The bottom of a frustrated band on an infinite decorated chain of four sites per cell

The operator cᵢ† puts a particle on site i. H is the sum of h over all shifts of the site numbers by multiples of 4. Enclose the lowest one-particle energy E₀ for
  (a) h = (−c₁†c₂ − c₁†c₃ + c₁†c₄ + c₂†c₄ − c₃†c₈ + c₄†c₆ + c₄†c₇ + c₄†c₈ + h.c.) + 2c₁†c₁ + 2c₄†c₄
  (b) h = (c₁†c₂ + c₁†c₃ + c₁†c₄ + c₂†c₄ + 2c₃†c₈ + c₄†c₆ + c₄†c₇ + c₄†c₈ + h.c.) + 2c₁†c₁ − c₂†c₂
  (c) h = (−c₁†c₂ + 2c₁†c₃ + 2c₁†c₄ + 2c₂†c₄ − c₃†c₈ − 2c₄†c₆ − 2c₄†c₇ + 2c₄†c₈ + h.c.) − c₁†c₁
  (d) h = (−2c₁†c₂ + c₁†c₃ − 2c₁†c₄ + c₂†c₄ + c₃†c₈ − 2c₄†c₆ − c₄†c₇ − c₄†c₈ + h.c.)

Bounds, including intermediate ones, are rounded outwards (lower ones down, upper ones up). Percentages come from the rounded numbers as printed.

(a) For amplitudes that gain a phase z = exp(ik) per cell, H becomes
  [2, −1, −1, 1]
  [−1, 0, 0, 1 + z⁻¹]
  [−1, 0, 0, −z + z⁻¹]
  [1, 1 + z, −z⁻¹ + z, 2 + z + z⁻¹]
Making every hopping negative can only lower E₀, as replacing ψ by |ψ| shows. The least ratio Hψ/ψ of any positive ψ is then a lower bound (Barta). With all hoppings negative and z = 1, (2, 3, 3, 4) goes to (−6, −10, −10, −14), so E₀ ≥ −7/2 = −3.5.

With the true signs, and x = cos k in [−1, 1], the leading minors of H + 2.2 are
  4.2
  8.24
  15.928
  36.96x² + 10.976x + 4.2176 ≥ 3.4027, least at x ≈ −0.148
The last is never negative and the others are positive, so by Sylvester's criterion E₀ ≥ −2.2. But det(H + 2.1) = 34.44x² + 8.342x − 1.3579 is −1.8477 at x = −0.1, so a level lies below −2.1.

Hence −2.2 ≤ E₀ ≤ −2.1, a gap of 3.2% of the upper bound's depth below the spectrum's mean (at 1). Numerically (uncertified) E₀ ≈ −2.1373, so the lower bound has 63% of the slack.

(b) Now H(z) is
  [2, 1, 1, 1]
  [1, −1, 0, 1 + z⁻¹]
  [1, 0, 0, 2z + z⁻¹]
  [1, 1 + z, 2z⁻¹ + z, z + z⁻¹]
With all hoppings negative and z = 1, (3, 5, 6, 9) goes to (−14, −26, −30, −49), so E₀ ≥ −49/9 ≥ −5.45.

With the true signs, the leading minors of H + 4.5 are
  6.5
  21.75
  94.375
  −182x² + 156.25x + 341.6875 ≥ 3.4375, least at x = −1
So E₀ ≥ −4.5. But det(H + 4.4) = −174.08x² + 144.768x + 307.7136 is −11.1344 at x = −1, so a level lies below −4.4.

Hence −4.5 ≤ E₀ ≤ −4.4, a gap of 2.2% of the upper bound's depth below the spectrum's mean (at 1/4). Numerically E₀ ≈ −4.4775, so the upper bound has 78% of the slack.

(c) Now H(z) is
  [−1, −1, 2, 2]
  [−1, 0, 0, 2 − 2z⁻¹]
  [2, 0, 0, −z − 2z⁻¹]
  [2, 2 − 2z, −z⁻¹ − 2z, 2z + 2z⁻¹]
With all hoppings negative and z = 1, (4, 5, 4, 9) goes to (−35, −40, −35, −76), so E₀ ≥ −35/4 = −8.75.

With the true signs, the leading minors of H + 7.8 are
  6.8
  52.04
  374.712
  −400.32x² + 1742.368x + 2180.6336 ≥ 37.9456, least at x = −1
So E₀ ≥ −7.8. But det(H + 7.7) = −388.72x² + 1668.492x + 2040.2511 is −16.9609 at x = −1, so a level lies below −7.7.

Hence −7.8 ≤ E₀ ≤ −7.7, a gap of 1.3% of the upper bound's depth below the spectrum's mean (at −1/4). Numerically E₀ ≈ −7.7317, so the lower bound has 68% of the slack.

(d) Now H(z) is
  [0, −2, 1, −2]
  [−2, 0, 0, 1 − 2z⁻¹]
  [1, 0, 0, z − z⁻¹]
  [−2, 1 − 2z, z⁻¹ − z, −z − z⁻¹]
With all hoppings negative and z = 1, (5, 5, 3, 7) goes to (−27, −31, −19, −45), so E₀ ≥ −45/7 ≥ −6.43.

With the true signs, the leading minors of H + 4.3 are
  4.3
  14.49
  58.007
  41.96x² − 114.854x + 80.4601 ≥ 7.5661, least at x = 1
So E₀ ≥ −4.3. But det(H + 4.2) = 38.56x² − 106.816x + 64.2496 is −4.0064 at x = 1, so a level lies below −4.2.

Hence −4.3 ≤ E₀ ≤ −4.2, a gap of 2.4% of the upper bound's depth below the spectrum's mean (at 0). Numerically E₀ ≈ −4.2361, so the lower bound has 64% of the slack.